Choosing moments to bound the energy of a 12-site piece of the triangular lattice in the attractive Hubbard model

The sites, with one orbital each, lie on a triangular grid:

 1   2
   3   4   5   6
     7   8   9
  10  11
    12

The 21 nearest-neighbour bonds are 1–2–3–4–5–6, 7–8–9, 10–11–12, 1–3, 2–4, 3–7, 4–7, 4–8, 5–8, 5–9, 6–9, 7–10, 7–11, 8–11 and 10–12. The Hamiltonian is H = −t Σ hᵢⱼ + U Σ nᵢ↑nᵢ↓, where hᵢⱼ = Σσ (c†ᵢσ cⱼσ + h.c.) hops along a bond. Here t = 1 and U = −6, so energies are in units of t.

E₀ is the lowest energy of this finite lattice model with eight electrons. Which of 11 families of constraints raise a lower bound on it most cheaply?

Bounds are rounded outwards (lower ones down, upper ones up), and in the table of candidates, shares between 1.5% and 2% are rounded down. Unless stated otherwise, gaps and percentages come from the printed numbers.

The one-electron levels are −3.946, −2.330 (twice), −0.748, 0.202 (twice), 1 (three times), 1.694 and 2.128 (twice), so eight free electrons close a shell below a gap of 0.950, at a total of −18.71. With the interaction, the best determinant found gives E₀ ≤ −29.583, and a Lanczos vector of spin 0 over 245,025 determinants gives E₀ ≤ −31.773. Their difference, 2.190, serves as the correlation energy.

A ground state makes the matrix ⟨A†B⟩ positive semidefinite for A, B in any list of operators, and has ⟨A†(Σnᵢ − 8)⟩ = 0, so the least ⟨H⟩ under these conditions is a lower bound. The first list has 1, cᵢσ, nᵢ, nᵢ↑nᵢ↓, cᵢ↑cᵢ↓, the spins Sᵢ and their adjoints. Averaging over spin rotations and the three permutations of the sites that preserve H leaves 162 unknown moments, and the bound is −42.709, which up to rounding is the free value plus U for four pairs. No state has the optimal moments found. They make site 3 empty, single and double with probabilities p₀ = 0.684, p₁ = 0.000 and p₂ = 0.316, for which Cauchy–Schwarz limits √(⟨h₁₃⟩² + ⟨h₂₃⟩² + ⟨h₃₄⟩² + ⟨h₃₇⟩²) to √(8p₁)(√p₀ + √p₂) = 0.00, yet they have √(1.026² + 1.199² + 0.818² + 0.464²) = 1.84.

At site 2 the equations of motion are
  [c₂↑, H] = −c₁↑ − c₃↑ − c₄↑ − 6n₂↓c₂↑,
  [n₂↓c₂↑, H] = −6n₂↓c₂↑ − (n₂↓c₁↑ − S⁻₂c₁↓ + c†₁↓c₂↑c₂↓) − (n₂↓c₃↑ − S⁻₂c₃↓ + c†₃↓c₂↑c₂↓) − (n₂↓c₄↑ − S⁻₂c₄↓ + c†₄↓c₂↑c₂↓).
They suggest some of these 11 candidates, each taken together with adjoints, spin-rotated images and i ↔ j:
- Hubbard operators: nᵢ↓cᵢ↑ on the 12 sites
- bond hops: c†ᵢσ cⱼσ′ on the 21 bonds
- bond pairs: cᵢσ cⱼσ′ on the 21 bonds
- spin-dressed electrons: Sᶻᵢcⱼ↑ + S⁻ᵢcⱼ↓ on the 21 bonds
- pair-dressed holes: c†ⱼ↓cᵢ↑cᵢ↓ on the 21 bonds
- electron triples: cᵢ↑cᵢ↓cⱼ↑ on the 21 bonds
- assisted hops: Σσ (nᵢ,−σ − ½)c†ᵢσ cⱼσ on the 21 bonds
- distant charge dressings: nᵢcₖ↑ on the 21 pairs i, k two bonds apart
- distant pairs: cᵢσ cₖσ′ on the 21 pairs i, k two bonds apart
- two-site density matrices: ρ ⪰ 0 on the 21 bonds
- three-site density matrices: ρ ⪰ 0 on the 40 connected triples

Each round tries every candidate left. The table gives the share of the remaining gap that it closes, and in brackets the moments that it adds. Of those that close at least 2% and a third of the round's largest share, the best per added moment is kept. A row ends when its family is kept. We stop after six rounds. Figures for sets whose bounds aren't printed use unrounded values.

candidate | round 1 | round 2 | round 3 | round 4 | round 5 | round 6
Hubbard operators | 89% (66) | 77% (45)
bond hops | 81% (458) | 67% (444) | 4% (444) | 13% (394) | 6% (362) | 3% (362)
bond pairs | 0% (224) | 12% (210) | 0% (210) | 22% (160)
spin-dressed electrons | 62% (421) | 22% (400) | 11% (520) | 22% (908) | 17% (888) | 16% (868)
pair-dressed holes | 0% (394) | 24% (380) | 15% (520)
electron triples | 0% (344) | <0.1% (330) | 0% (330) | 26% (208) | 6% (208)
assisted hops | 65% (888) | 36% (867) | 0.4% (860) | 1% (800) | 1.5% (780) | 0.4% (780)
distant charge dressings | 0% (415) | 5% (415) | 15% (526) | 15% (996) | 15% (996) | 15% (996)
distant pairs | 0% (224) | 0% (224) | 0% (210) | <0.1% (166) | 2% (460) | 0.5% (460)
two-site density matrices | 52% (21)
three-site density matrices | 72% (950) | 41% (929) | 12% (908) | 30% (748) | 14% (728) | 10% (708)

round | added | moments | largest block | seconds for the kept set | E₀ ≥ | gap/correlation energy
1 | two-site density matrices | 183 | 24 | 0.1 | −37.070 | 242%
2 | Hubbard operators | 228 | 24 | 0.2 | −33.006 | 56%
3 | pair-dressed holes | 748 | 66 | 0.7 | −32.817 | 48%
4 | bond pairs | 908 | 66 | 1.1 | −32.590 | 37%
5 | electron triples | 1116 | 66 | 1.5 | −32.540 | 35%
6 | spin-dressed electrons | 1984 | 108 | 5.5 | −32.415 | 29%

The pair-dressed holes work together with the two-site density matrices: they raise the bound by under 0.001 in round 1, but by 1.261 in round 2. Once the Hubbard operators are in, the gain from bond hops falls from 3.546 to 0.047. Leaving one family out of the final set multiplies its gap by 1.00 (two-site density matrices), 4.6 (Hubbard operators), 1.70 (pair-dressed holes), 1.00 (bond pairs), 1.05 (electron triples) and 1.19 (spin-dressed electrons).

Here are some uncertified moments of the optima found, beside the symmetry-averaged trial state's. Some spin correlations are left out.

moment | round 1 | round 2 | round 6 | trial state
⟨n₁⟩ | 0.623 | 0.643 | 0.661 | 0.701
⟨n₂⟩ | 0.632 | 0.638 | 0.658 | 0.669
⟨n₃⟩ | 0.713 | 0.722 | 0.675 | 0.634
⟨n₄⟩ | 0.699 | 0.663 | 0.673 | 0.663
⟨n₁↑n₁↓⟩ | 0.261 | 0.270 | 0.273 | 0.285
⟨n₂↑n₂↓⟩ | 0.255 | 0.240 | 0.250 | 0.252
⟨n₃↑n₃↓⟩ | 0.292 | 0.267 | 0.241 | 0.222
⟨n₄↑n₄↓⟩ | 0.302 | 0.240 | 0.239 | 0.230
⟨h₁₂⟩ | 0.811 | 0.786 | 0.771 | 0.845
⟨h₁₃⟩ | 0.818 | 0.751 | 0.732 | 0.749
⟨h₂₃⟩ | 0.839 | 0.860 | 0.845 | 0.862
⟨h₂₄⟩ | 0.821 | 0.613 | 0.582 | 0.468
⟨h₃₄⟩ | 0.815 | 0.693 | 0.682 | 0.621
⟨h₃₇⟩ | 0.865 | 0.581 | 0.529 | 0.422
⟨h₄₇⟩ | 0.728 | 0.620 | 0.638 | 0.692
⟨S₁·S₂⟩ | – | – | −0.040 | −0.046
⟨S₁·S₃⟩ | – | – | −0.037 | −0.040
⟨S₂·S₃⟩ | – | – | −0.046 | −0.048
⟨S₂·S₄⟩ | – | – | −0.025 | −0.020
⟨S₃·S₄⟩ | – | – | −0.030 | −0.029
⟨S₃·S₇⟩ | – | – | −0.022 | −0.017

With the multipliers checked in interval arithmetic, the families kept give −32.415 ≤ E₀ ≤ −31.773. For other values of U, here is the bracket with the first list and Hubbard operators, and the share of it that one more family closes.

U | −8 | −2 | 1 | 2 | 4 | 8 | 16
E₀ ≤ | −38.067 | −21.923 | −17.492 | −16.494 | −15.001 | −13.260 | −11.775
E₀ ≥ | −39.394 | −22.310 | −17.598 | −16.822 | −15.775 | −14.594 | −13.566
bond hops | 0% | 1% | 1% | 6% | 8% | 6% | 4%
bond pairs | 0% | 0% | 0% | 0% | 0% | 0% | 0%
spin-dressed electrons | 9% | 24% | 61% | 64% | 65% | 65% | 64%
pair-dressed holes | 14% | 16% | 22% | 21% | 18% | 14% | 9%
electron triples | 0% | 0% | 0% | 0% | 0% | 0% | 0%
assisted hops | 2% | 0% | 0.3% | 1% | 3% | 6% | 10%
distant charge dressings | 11% | 25% | 29% | 26% | 22% | 19% | 16%
distant pairs | 0% | 0% | 0% | 0% | 0% | 0% | 0%
two-site density matrices | 2% | 0.5% | 1% | 2% | 4% | 5% | 6%
three-site density matrices | 13% | 10% | 14% | 23% | 32% | 37% | 40%